A particle in a floor plan of 15 rectangles

· · · A ·
B C D E ·
F G H I J
K L M N ·
· O · · ·

The columns are 1, 3, 2, 1 and 1 wide, and the rows, from the top, 1, 2, 1, 4 and 1 high. Bound the lowest eigenvalue λ of the continuum −∇² in the lettered region, with ψ = 0 on its walls. Where is the coarse lower bound's slack?

Bounds are rounded outwards (lower ones down, upper ones up). Gaps come from the printed bounds.

Enlarging the region lowers λ, so the enclosing 8×9 box gives λ ≥ π²(1/64 + 1/81) ≥ 0.2760. Rounding it into a disc of the same area 54 also lowers it (Faber–Krahn), so λ ≥ 2.4048²π/54 ≥ 0.3364. Along a wall-to-wall chord of length ℓ, the kinetic energy is at least π²/ℓ² per unit probability. Summed over the axis-parallel chords through a point, 1/ℓ² is 1/64 + 1/64 = 1/32 in G and I; 1/64 + 1/49 = 113/3136 in C, E, F, H, L and N; 1/49 + 1/49 = 2/49 in B, D, K and M; 1/64 + 1/9 = 73/576 in O; 1/64 + 1 = 65/64 in A and J. So λ ≥ π²/32 ≥ 0.3084.

The inscribed 7×7 rectangle BCDEFGHIKLMN gives λ ≤ 2π²/49 ≤ 0.4029. A better trial state mixes the normalized ground states of two rectangles, each extended by zero: u₁ on BCDEFGHIKLMN (7×7, level 0.4029) and u₂ on CGLO (3×8, level 1.251). Where they overlap, (∫uᵢuⱼ, ∫∇uᵢ·∇uⱼ) is (0.699, 0.249) for u₁u₂. These are rounded to the safe side, and ψ = 25u₁ + u₂ has ∫ψ² ≥ 660.95 and ∫|∇ψ|² ≤ 265.5135, so λ ≤ 0.4018.

Hersch's method gives each shared edge its own number p, and adds p∫ψ² over that edge to the energy on one side and −p∫ψ² on the other, which changes nothing in total. Each rectangle then separates into intervals with these Robin coefficients at their ends (∞ at walls), and λ is at least the lowest rectangle's level. The table gives each interval's two coefficients and its ground state, with rounded constants and coordinates measured within the rectangle, and adds up the exact levels, each rounded down.

rectangle | x ends: ground state | y ends: ground state | level ≥
A | (∞, ∞): sin(πx) | (−3.094, ∞): sinh(3.08(1−y)) | 9.8696 − 9.4925 = 0.3771
B | (∞, −0.931): sin(0.452x) | (−0.378, ∞): sin(0.418(2−y)) | 0.2041 + 0.1743 = 0.3784
C | (0.931, 0.085): sin(0.440x + 0.44) | (−0.372, ∞): sin(0.427(2−y)) | 0.1936 + 0.1824 = 0.3760
D | (−0.085, 0.802): sin(0.439(2−x) + 0.50) | (−0.371, ∞): sin(0.429(2−y)) | 0.1929 + 0.1838 = 0.3767
E | (−0.802, ∞): sin(0.756(1−x)) | (−0.57, 3.094): sinh(0.439(2−y) + 0.14) | 0.5710 − 0.1928 = 0.3782
F | (∞, −0.9): sin(0.542x) | (−0.21, 0.378): cos(0.290y + 0.63) | 0.2940 + 0.0838 = 0.3778
G | (0.9, 0.079): sin(0.434x + 0.45) | (−0.123, 0.372): cos(0.433y + 0.28) | 0.1882 + 0.1874 = 0.3756
H | (−0.079, 0.821): sin(0.448(2−x) + 0.50) | (−0.132, 0.371): cos(0.419y + 0.30) | 0.2009 + 0.1758 = 0.3767
I | (−0.821, 3.094): sinh(0.391(1−x) + 0.13) | (0.047, 0.57): cos(0.728y − 0.064) | −0.1527 + 0.5305 = 0.3778
J | (−3.094, ∞): sinh(3.08(1−x)) | (∞, ∞): sin(πy) | −9.4925 + 9.8696 = 0.3771
K | (∞, −0.955): sin(0.366x) | (∞, 0.21): sin(0.493y) | 0.1337 + 0.2433 = 0.3770
L | (0.955, 0.147): sin(0.471x + 0.46) | (1.229, 0.123): sin(0.392y + 0.31) | 0.2222 + 0.1533 = 0.3755
M | (−0.147, 0.916): sin(0.403(2−x) + 0.41) | (∞, 0.132): sin(0.462y) | 0.1626 + 0.2136 = 0.3762
N | (−0.916, ∞): sin(0.498(1−x)) | (∞, −0.047): sin(0.360y) | 0.2478 + 0.1297 = 0.3775
O | (∞, ∞): sin(πx/3) | (∞, −1.229): sinh(0.848y) | 1.0966 − 0.7193 = 0.3773

Hence λ ≥ 0.3755, set by L. Subdividing tightens this. Each row below uses the optimal p on its grid for the lower bound, and Rayleigh–Ritz with piecewise biquadratic functions for the upper one. Graded parts grow as 1:3:5:… from both ends.

parts per side | numbers p | functions | lower | upper | gap/upper | time
1 | 20 | 41 | 0.3760 | 0.3868 | 2.8% | 8 ms
2 equal | 100 | 201 | 0.3779 | 0.3847 | 1.8% | 20 ms
4 equal | 440 | 881 | 0.3804 | 0.3840 | 0.94% | 50 ms
8 equal | 1840 | 3681 | 0.3820 | 0.3837 | 0.44% | 0.2 s
8 graded | 1840 | 3681 | 0.38278 | 0.38349 | 0.19% | 0.2 s
16 graded | 7520 | 15041 | 0.38324 | 0.38345 | 0.055% | 1.0 s

The certificate's 0.3755 closes 83% of the gap between Faber–Krahn's 0.3364 and the upper bound 0.38345.

With undivided rectangles, the best p makes all 15 levels equal, and their Lagrange multipliers act as probabilities. On the best trial state the 15 inequalities have a total slack of 0.38345 − 0.3760 ≈ 0.0075. The shares, uncertified, are:

rectangle | multiplier | trial probability | slack
L | 44.0% | 43.1% | 64.8%
M | 21.6% | 21.5% | 9.4%
G | 12.2% | 12.9% | 0.3%
C | 6.7% | 7.2% | 0.1%
H | 7.2% | 7.2% | 0.7%
D | 4.0% | 4.0% | 0.4%
K | 1.3% | 1.3% | 2.8%
N | 1.1% | 1.2% | 1.7%
I | 0.5% | 0.5% | 9.8%
O | 0.5% | 0.3% | 7.0%
E | 0.3% | 0.2% | 1.8%
J | <0.1% | <0.1% | 0.9%
the other three together | 0.6% | 0.6% | 0.3%